A copper complex with 19 nuclei, in a field

An electron spin 1/2 has H = 400 Sᶻ + Σ A S·I (model values, MHz) with 1 × ⁶³Cu (I = 3/2, A = 50), 8 × ³¹P (I = 1/2, A = 30), 2 × ¹H (I = 1/2, A = 15) and 8 × ¹H (I = 1/2, A = −3). Bound the lowest energy E at M = Sᶻ + Σ Iᶻ = −8, 0 and 5.

Bounds are rounded outwards (lower ones down, upper ones up), and the pieces' minima and the coefficients in Hψ/ψ are rounded down. Gains and percentages come from the printed bounds.

A star of bonds has no sign problem, so by Perron–Frobenius each group's total spin K is maximal in the lowest state, K = (3/2, 4, 1, 4). Give each a piece A S·K + βSᶻ − μm, with m = Sᶻ + Kᶻ. These sum to H − μM if Σβ = 400 + 3μ, and then E ≥ μM + the sum of their minima. Their lower Breit–Rabi levels are −A/4 − μm − ½√(A²(K+½)² + 2Aβm + β²), or AK/2 ± β/2 − μm in the stretched states m = ±(K+½). With μ = 0, β = (203, 143, 54, 0) gives E ≥ −146.206 − 138.558 − 36.278 − 6.000 = −327.042 at every M.

Barta's bound is E ≥ min Hψ/ψ for any ψ > 0, with the off-diagonal elements made negative. View a group as 2K qubits with n up, and take ψ = Π zⁿ. To the diagonal energy, flip-flops add −Σ|A|z(2K − n)/2 with the electron up, and −Σ|A|n/(2z) with it down.

M = −8. The basis state Sᶻ = −1/2, Kᶻ = (3/2, −4, −1, −4) gives E ≤ −(400 + 50×3/2 − 30×4 − 15×1 + 3×4)/2 = −176. With μ = −20.2 the minima are:
  A = 50, β = 142, at m = 0: −12.5 − ½√(100² + 142²) ≥ −99.339
  A = 30, β = 224.4, at m = −7/2: −7.5 − 70.7 − ½√(135² − 47124 + 224.4²) ≥ −151.440
  A = 15, β = 4, at m = −3/2 (stretched): 7.5 − 2 − 30.3 ≥ −24.800
  A = −3, β = −31, at m = −9/2 (stretched): −6 + 15.5 − 90.9 ≥ −81.400
So E ≥ −99.339 − 151.440 − 24.800 − 81.400 + 161.6 = −195.379. With z = (2.7, 0.78, 0.28, 0.042), Hψ/ψ is at least:
  electron up, Σn = 2: −199.804 + 92.5n₁ + 26.7n₂ + 9.6n₃ − 1.437n₄, least at (0, 0, 0, 2): −202.678
  electron down, Σn = 3: −101 − 34.26n₁ − 34.231n₂ − 34.286n₃ − 34.215n₄, least at (1, 0, 2, 0): −203.832
So E ≥ −203.832 by Barta. Diagonalizing 29 states certifies [−188.730, −188.729], with ⟨Kᶻ⟩ ≈ (0.52, −3.11, −0.98, −4.00).

M = 0. The basis state Sᶻ = −1/2, Kᶻ = (3/2, 4, −1, −4) gives E ≤ −(400 + 50×3/2 + 30×4 − 15×1 + 3×4)/2 = −296. With μ = −9.4 the minima are:
  A = 50, β = 153, at m = 1: −12.5 + 9.4 − ½√(100² + 15300 + 153²) ≥ −113.451
  A = 30, β = 181, at m = 5/2: −7.5 + 23.5 − ½√(135² + 27150 + 181²) ≥ −123.765
  A = 15, β = 57, at m = −1/2: −3.75 − 4.7 − ½√(22.5² − 855 + 57²) ≥ −35.377
  A = −3, β = −19.2, at m = −9/2 (stretched): −6 + 9.6 − 42.3 ≥ −38.700
So E ≥ −113.451 − 123.765 − 35.377 − 38.700 = −311.293. With z = (2.46, 2.46, 1, 1), Hψ/ψ is at least:
  electron up, Σn = 10: −405.7 + 86.5n₁ + 51.9n₂ + 15n₃, least at (0, 0, 2, 8): −375.7
  electron down, Σn = 11: −101 − 35.163n₁ − 21.098n₂ − 15n₃, least at (3, 8, 0, 0): −375.273
So E ≥ −375.7 by Barta. Diagonalizing 188 states certifies [−302.6124, −302.6123], with ⟨Kᶻ⟩ ≈ (1.48, 3.95, −0.94, −4.00).

M = 5. The basis state Sᶻ = −1/2, Kᶻ = (3/2, 4, 1, −1) gives E ≤ −(400 + 50×3/2 + 30×4 + 15×1 + 3×1)/2 = −306.5. With μ = 1.3 the minima are:
  A = 50, β = 190, at m = 1: −12.5 − 1.3 − ½√(100² + 19000 + 190²) ≥ −141.374
  A = 30, β = 129, at m = 7/2: −7.5 − 4.55 − ½√(135² + 27090 + 129²) ≥ −136.505
  A = 15, β = 51, at m = 1/2: −3.75 − 0.65 − ½√(22.5² + 765 + 51²) ≥ −35.514
  A = −3, β = 33.9, at m = −1/2: 0.75 + 0.65 − ½√(13.5² + 101.7 + 33.9²) ≥ −17.529
So E ≥ −141.374 − 136.505 − 35.514 − 17.529 + 6.5 = −324.422. With z = (3.51, 5.89, 12.8, 69.9), Hψ/ψ is at least:
  electron up, Σn = 15: −1899.85 + 112.75n₁ + 103.35n₂ + 103.5n₃ + 103.35n₄, least at (0, 8, 0, 7): −349.6
  electron down, Σn = 16: −101 − 32.123n₁ − 17.547n₂ − 8.086n₃ + 1.478n₄, least at (3, 8, 2, 3): −349.483
So E ≥ −349.6 by Barta. Diagonalizing 96 states certifies [−312.9150, −312.9149], with ⟨Kᶻ⟩ ≈ (1.49, 3.99, 1.00, −1.00).

Each bound's distance from the upper end of E's enclosure, relative to that end's gain below the basis state. The last two bounds optimize a log ψ that is quadratic in the n's:
M | gain | pieces | Barta | quadratic, lower | quadratic, upper
−8 | 12.729 | 52% | 119% | −189.16 (3.4%) | −188.714 (0.12%)
0 | 6.6123 | 131% | 1105% | −303.87 (19%) | −302.6104 (0.029%)
5 | 6.4149 | 179% | 572% | −314.08 (18%) | −312.9148 (<0.01%)